The best shape of cluster for the spinless t–V model on a chain with four-rings and five sites per cell at n = 1/2

Spinless fermions move on an infinite one-dimensional lattice with sites A, B, C, D and E in each cell. Each cell's bonds, with the far end's cell offset in brackets, are of three types:
  α: A–B, A–D, A–E
  β: B–C, C–D, C–E
  γ: A–A(1)
Coordination numbers are 5 for A, 2 for B, D and E, and 3 for C.

  H = Σ_bonds [−t T_ij + V q_i q_j],

with T_ij = c†_i c_j + h.c. and q_i = n_i − ½. Here t = 1 and V = 2. There are n = 1/2 fermions per site, or 5/2 per cell, and e is the ground-state energy per site.

Which of these clusters of six sites gives the highest lower bound on e? Sites are named by position, so B1 is site B of cell 1.
  (a) A0 B0 C0 A1 A2 A3
  (b) A0 B0 C0 A1 A2 B2
  (c) A0 B0 C0 A1 B1 A2
  (d) A0 B0 A1 B1 C1 A2
  (e) A0 B0 C0 A1 D1 E1
  (f) A0 B0 C0 D0 A1 A2
  (g) A0 A1 B1 C1 D1 A2
  (h) A0 B0 C0 D0 A1 E1
  (i) A0 B0 C0 D0 E0 A1

Bounds are rounded outwards (lower ones down, upper ones up). Gaps come from the printed numbers.

Averaging a ground state over the lattice's symmetries keeps its energy and gives equivalent terms equal means. The equivalent sites are B ~ D ~ E. So if a cluster operator h has the same total coefficient, for each type of term, as one cell of H, then 5e = ⟨h⟩, which is at least the lowest level λ of h over all sectors of particle number. Particle–hole symmetry makes a chemical potential unnecessary. A cluster's means refer to the lowest state of h, or to a mixture if there are several. A cell has three α bonds, three β bonds and one γ bond, so with the sites numbered as listed, equal weights are:
cluster | bonds | shape | weight of a bond (α, β, γ) | of a site (A, B, C)
(a) | α 12, β 23, γ 14 45 56 | path | 3, 3, 1/3 | 1/4, 3, 1
(b) | α 12 56, β 23, γ 14 45 | path | 3/2, 3, 1/2 | 1/3, 3/2, 1
(c) | α 12 45, β 23, γ 14 46 | tree | 3/2, 3, 1/2 | 1/3, 3/2, 1
(d) | α 12 34, β 45, γ 13 36 | tree | 3/2, 3, 1/2 | 1/3, 3/2, 1
(e) | α 12 45 46, β 23, γ 14 | tree | 1, 3, 1 | 1/2, 1, 1
(f) | α 12 14, β 23 34, γ 15 56 | 4-ring, two dangling sites | 3/2, 3/2, 1/2 | 1/3, 3/2, 1
(g) | α 23 25, β 34 45, γ 12 26 | 4-ring, two dangling sites | 3/2, 3/2, 1/2 | 1/3, 3/2, 1
(h) | α 12 14 56, β 23 34, γ 15 | 4-ring, two dangling sites | 1, 3/2, 1 | 1/2, 1, 1
(i) | α 12 14 15, β 23 34 35, γ 16 | three 4-rings, one dangling site | 1, 1, 1 | 1/2, 1, 1

Upper bounds come from trial states. Uncorrelated sites, filled at random, have energy 0. A Hartree–Fock state in a doubled cell (densities that differ by up to 0.86 on equivalent sites) gives e ≤ −0.9631. A matrix-product state of bond dimension 16 gives e ≤ −0.9637. A gap is the distance from a lower bound to −0.9637, relative to the energy 0.9637 gained over the uncorrelated sites.

N lists the particle numbers in one optimal mixture, with uncertified probabilities.
cluster | equal weights | optimized weights | gap | N | seconds
(a) | −1.3882 | −1.3660 | 42% | 2 (0.06), 3 (0.88), 4 (0.06) | <0.1
(b) | −1.5691 | −1.3660 | 42% | 2 (0.05), 3 (0.90), 4 (0.05) | <0.1
(c) | −1.4545 | −1.3336 | 38% | 2 (0.50), 4 (0.50) | <0.1
(d) | −1.5681 | −1.3437 | 39% | 2 (0.04), 3 (0.92), 4 (0.04) | <0.1
(e) | −1.4251 | −1.3531 | 40% | 2 (0.50), 4 (0.50) | <0.1
(f) | −1.1370 | −1.0955 | 14% | 2 (0.04), 3 (0.92), 4 (0.04) | <0.1
(g) | −1.0754 | −1.0754 | 12% | 2 (0.50), 4 (0.50) | <0.1
(h) | −1.1761 | −1.1023 | 14% | 2 (0.055), 3 (0.890), 4 (0.055) | <0.1
(i) | −1.0115 | −1.0115 | 5.0% | 2 (0.50), 4 (0.50) | <0.1

Cluster (i) is best either way. Here a cluster with more bonds always gives the better optimized bound. Reweighting helps (d) most, by 0.2244.

The weights of (b) round to
  h = −3 T_12 − 3 T_23 − 0.63 T_14 − 0.37 T_45 + 6 q_1 q_2 + 6 q_2 q_3 + 1.26 q_1 q_4 + 0.74 q_4 q_5.
With 0, 1, 2, … fermions the lowest levels are about 3.50, −5.62, −6.830, −6.830, −6.830, −5.62, 3.50. The proved minimum gives e ≥ −6.8299/5 ≥ −1.3660.

For (i) the weights round to
  h = −3(T_12 + T_14 + T_15)/3 − 3(T_23 + T_34 + T_35)/3 − T_16 + 6(q_1 q_2 + q_1 q_4 + q_1 q_5)/3 + 6(q_2 q_3 + q_3 q_4 + q_3 q_5)/3 + 2 q_1 q_6.
The levels are about 3.50, −2.01, −5.057, −4.17, −5.057, −2.01, 3.50. The proved minimum gives e ≥ −5.0572/5 ≥ −1.0115.

The gap 0.0478 of (i) splits among the terms of H by the difference of their uncertified means:
term | coefficient per site | mean in the bound | in the best trial state | part of the gap
T_ij on α bonds | −0.6 | 0.26678 | 0.25705 | 0.0058
T_ij on β bonds | −0.6 | 0.39206 | 0.38542 | 0.0040
T_ij on γ bonds | −0.2 | 0.52552 | 0.21334 | 0.0624
q_i q_j on α bonds | 1.2 | −0.16761 | −0.19365 | −0.0312
q_i q_j on β bonds | 1.2 | −0.18692 | −0.19245 | −0.0066
q_i q_j on γ bonds | 0.4 | −0.21399 | −0.18064 | 0.0133
These approximate parts add up to 0.0477.

Two shapes can share H, each adding its own λ. Pairing (i) with (g) gives −1.0038, with (c) −1.0096, with (d) −1.0096, with (a) −1.0107, with (f) −1.0112 and with (b) −1.0114, and pairing it with (e) or (h) gains nothing at this precision.

Result: −1.0038 ≤ e ≤ −0.9637, a gap of 4.2%. The lower bound comes from pairing (i) with (g), by a separate certificate that is not shown.

With V set to zero, the optimized bounds become (a) −0.9685, (b) −0.9685, (c) −0.9419, (d) −0.9538, (e) −0.9459, (f) −0.7214, (g) −0.7072, (h) −0.7433 and (i) −0.6470, so the lead is unchanged.